Building the Kantorovich potential of three electrons on 8 sites of a square lattice

A finite lattice model has three electrons, at most one per site. The sites are A (0,0), B (0,1), C (1,1), D (1,2), E (2,2), F (0,3), G (1,3), H (1,4):

  A
  B C
    D E
  F G
    H

The Coulomb pair energy 60/r is rounded to w = 60, 42, 30, 27, 21, 20, 19, 15 at squared distances r² = 1, 2, 4, 5, 8, 9, 10, 17. The mean occupations are ρ = A 0.4, B 0.4, C 0.4, D 0.4, E 0.2, F 0.6, G 0.4, H 0.2. A plan is a mixture of configurations (lists of occupied sites) with these means, and V is the least mean repulsion of any plan. No quantum state with these occupations has less.

The pair energies are
   B  C  D  E  F  G  H
A 60 42 27 21 20 19 15
B    60 42 27 30 27 19
C       60 42 27 30 20
D          60 42 60 30
E             27 42 27
F                60 42
G                   60

Given any potential u on the sites, call a configuration's repulsion minus its sum of u its net energy. If c is the lowest of the 56 net energies, averaging gives V ≥ c + Σ u_i ρ_i. Start from the Fermi–Amaldi potential, 2/3 of Σ_{j≠i} w_ij ρ_j, rounded: u = A 52, B 69, C 70, D 79, E 66, F 57, G 74, H 59. The lowest is BEH, with c = 73 − 69 − 66 − 59 = −121, so V ≥ −121 + 196.8 = 75.8.

If every lowest configuration has at most k electrons in a set S, but ρ(S) > k, raising u on S by δ gains δ(ρ(S) − k), until a fuller configuration ties. Each step scans many sets for an S with a large gain. It lists the configurations that are lowest, then one that ties with them soonest and its present net energy.
1. S = CF has ρ = 1 but gets none from BEH. CEF has 2 there, at 96 − 70 − 66 − 57 = −97, so δ = 24/2 = 12. Now u = (52, 69, 82, 79, 66, 69, 74, 59), c = −121, V ≥ 87.8.
2. S = DFG has ρ = 1.4 but gets at most 1 from BEH, CEF, CFH. ADF has 2 there, at 89 − 52 − 79 − 69 = −111, so δ = 10. Now u = (52, 69, 82, 89, 66, 79, 84, 59), c = −131, V ≥ 91.8.
3. S = BCDG has ρ = 1.6 but gets 1 from ADF, CEF, CFH. CFG has 2 there, at 117 − 82 − 79 − 84 = −128, so δ = 3. Now u = (52, 72, 85, 92, 66, 79, 87, 59), c = −134, V ≥ 93.6.
4. S = ABEGH has ρ = 1.6 but gets 1 from ADF, CEF, CFG, CFH. ACG has 2 there, at 91 − 52 − 85 − 87 = −133, so δ = 1. Now u = (53, 73, 85, 92, 67, 79, 88, 60), c = −135, V ≥ 94.2.
5. S = BCD has ρ = 1.2 but gets 1 from ACG, ADF, BEF, CEF, CFG, CFH. BDH has 2 there, at 91 − 73 − 92 − 60 = −134, so δ = 1. Now u = (53, 74, 86, 93, 67, 79, 88, 60), c = −136, V ≥ 94.4.

The lowest configurations can now be mixed into ρ, and such a plan attains the bound:
probability | configuration | repulsion | sum of u
0.2 | ACG | 42 + 19 + 30 = 91 | 227
0.2 | ADF | 27 + 20 + 42 = 89 | 225
0.2 | BDH | 42 + 19 + 30 = 91 | 227
0.2 | BEF | 27 + 30 + 27 = 84 | 220
0.2 | CFG | 27 + 30 + 60 = 117 | 253
Hence V = 0.2·91 + 0.2·89 + 0.2·91 + 0.2·84 + 0.2·117 = 94.4, which is 53.12 below the mean field, Σ_{i<j} w_ij ρ_i ρ_j = 147.52. Relative to that 53.12, the gap was 35% initially, 12% after step 1, 1.5% after step 3 and 0.38% after step 4.